SU(4) electrons at fillings 1/3, 4/5 and 3/2 of a Landau level that is 90% n = 1 and 10% n = 0, between two metal gates

Electrons with four degenerate flavours on the infinite plane are confined to a Landau level that is 90% n = 1 and 10% n = 0, with ν particles per flux quantum. Lengths are in magnetic lengths ℓ, and energies in e²/ℓ. Metal planes lie at distance 4 on both sides. The pair potential is v(r) = Σⱼ (−1)ʲ/√(r² + 64j²), summed over all integers j, with transform v̂(k) = 2π tanh(4k)/k. The level's form factor is F = 1 − (9/20)x, with x = k². We bound ε, the least interaction energy per particle less the uniform mean field, over all flavour states, in this projected model.

Bounds are rounded outwards: lower ones and their terms down, and upper ones (the trial states' energies) up. Gaps and percentages come from the printed numbers.

The guiding centres Rⱼ have a structure factor s = ⟨|Σⱼ exp(ik·Rⱼ)|²⟩/N ≥ 0, averaged over angles and without the mean density's peak. Write x = k² and [f] = ∫s f exp(−x/2) dx. A particle has on average aₘ = 2ν − 2(−1)ᵐ + [Lₘ] ≥ 0 partners of relative angular momentum m, with Laguerre's Lₘ(x). Swapping a pair's flavours gives −(−1)ᵐ, so the SU(4) generators' structure factor, also nonnegative, has moments [Lₘ]′ = 15/2 − (5/4)aₘ for even m and −15/2 + (3/4)aₘ for odd m. With U = (1 − (9/20)x)² v̂/(4π), ε = ε₀ + [U]/2, where ε₀ = −½∫U exp(−x/2) dx = −0.36117, rounded down. Since s ≥ 0, any W ≤ U has [W] ≤ [U], and any Y ≥ 0 has [Y] ≥ 0. A certificate is a W whose moment the constraints bound from below. Interval arithmetic proves each inequality for all x > 0.

ν = 1/3.
W = 0.092L₀ + 0.015L₁ + 0.077L₂ + 0.009L₃ = 0.193 − 0.196x + 0.104x²/2 − 0.009x³/6 ≤ U

x | 0.5 | 1 | 2.5 | 4 | 7 | 9.5 | 15
U | 0.4217 | 0.1511 | 0.0049 | 0.1600 | 0.8736 | 1.740 | 4.268
W | 0.1078 | 0.0475 | 0.0046 | 0.1450 | 0.8545 | 1.738 | 3.891

So [W] = 0.29 − 0.386ν + 0.092a₀ + 0.015a₁ + 0.077a₂ + 0.009a₃, and ε ≥ −0.36117 + 0.08066 = −0.28051.

ν = 4/5.
W = 0.055775L₀ + 0.0592L₂ + 0.0031L₃ = 0.118075 − 0.1277x + 0.0685x²/2 − 0.0031x³/6 ≤ U
Y = 0.0001L₀ ≥ 0

x | 0.5 | 1 | 2.5 | 4 | 7 | 10 | 15 | 20.1
U | 0.4217 | 0.1511 | 0.0049 | 0.1600 | 0.8736 | 1.937 | 4.268 | 7.218
W | 0.0627 | 0.0241 | 0.0048 | 0.1222 | 0.7252 | 1.749 | 4.165 | 7.193
Y | 0.0001 | 0.0001 | 0.0001 | 0.0001 | 0.0001 | 0.0001 | 0.0001 | 0.0001

So [W] − [Y]′ = 0.223 − 0.23615ν + 0.0559a₀ + 0.0592a₂ + 0.0031a₃, and ε ≥ −0.36117 + 0.01704 = −0.34413.

ν = 3/2. No short certificate was found that gains much.

Upper bounds come from Hartree–Fock states with full flavours and one partly filled. Uniform occupation f of a flavour gives its particles fε₀.

State | ν = 1/3 | ν = 4/5 | ν = 3/2
uniform occupation | −0.1203 | −0.2889 | −0.3009
stripes | −0.2239 (period 4.8) | −0.3156 (period 5.2) | −0.3279 (period 4.7)
triangular Wigner crystal | −0.2405 | −0.3236 (of holes) | −0.3280
triangular crystal of 2-particle bubbles | −0.2244 | −0.3075 (of holes) | −0.3292
triangular crystal of 3-particle bubbles | −0.1869 | – | −0.3262

Optimized lower bounds follow, first from the pair constraints up to a given m, and last with one group of them left out.

Constraints | ν = 1/3 | ν = 4/5 | ν = 3/2 | Time
s ≥ 0 alone | −0.3612 | −0.3612 | −0.3612 | –
m ≤ 1 | −0.3612 | −0.3612 | −0.3612 | 0.04 s
m ≤ 3 | −0.2802 | −0.3437 | −0.3612 | 0.06 s
m ≤ 5 | −0.2802 | −0.3416 | −0.3612 | 0.06 s
m ≤ 7 | −0.2802 | −0.3416 | −0.3612 | 0.08 s
m ≤ 11 | −0.2796 | −0.3414 | −0.3612 | 0.1 s
m ≤ 15 | −0.2796 | −0.3414 | −0.3612 | 0.2 s
m ≤ 19 | −0.2796 | −0.3414 | −0.3612 | 0.2 s
m ≤ 18 without aₘ ≥ 0 | −0.3612 | −0.3612 | −0.3612 | –
m ≤ 19 without the flavour channel | −0.2796 | −0.3414 | −0.3612 | –

With gaps relative to the best trial energy:
At ν = 1/3, −0.2796 ≤ ε ≤ −0.2405 (16%); at maximal polarization, the pair constraints of the one partly filled flavour give ε ≥ −0.2779.
At ν = 4/5, −0.3414 ≤ ε ≤ −0.3236 (5.5%); at maximal polarization, the pair constraints of the one partly filled flavour give ε ≥ −0.3281.
At ν = 3/2, −0.3612 ≤ ε ≤ −0.3292 (9.7%); at maximal polarization, the pair constraints of the one partly filled flavour give ε ≥ −0.3406.

The first amplitudes at the relaxations' optima are uncertified, and 0 means under 0.0005. They're left out for ν = 3/2.

m | 0 | 1 | 2 | 3 | 4 | 5 | 6 | 7
pseudopotential Vₘ | 0.460 | 0.284 | 0.281 | 0.163 | 0.118 | 0.0912 | 0.0733 | 0.0604
ν = 1/3: aₘ with pair constraints | 0 | 0 | 0 | 0 | 0.49 | 5.36 | 0.12 | 0
in the best trial state | 0 | 0.28 | 0 | 1.40 | 0 | 2.08 | 0 | 1.52
ν = 4/5: aₘ with pair constraints | 0 | 2.93 | 0 | 1.16 | 4.46 | 0 | 0 | 5.13
in the best trial state | 0 | 3.00 | 0 | 3.04 | 0 | 3.18 | 0 | 3.35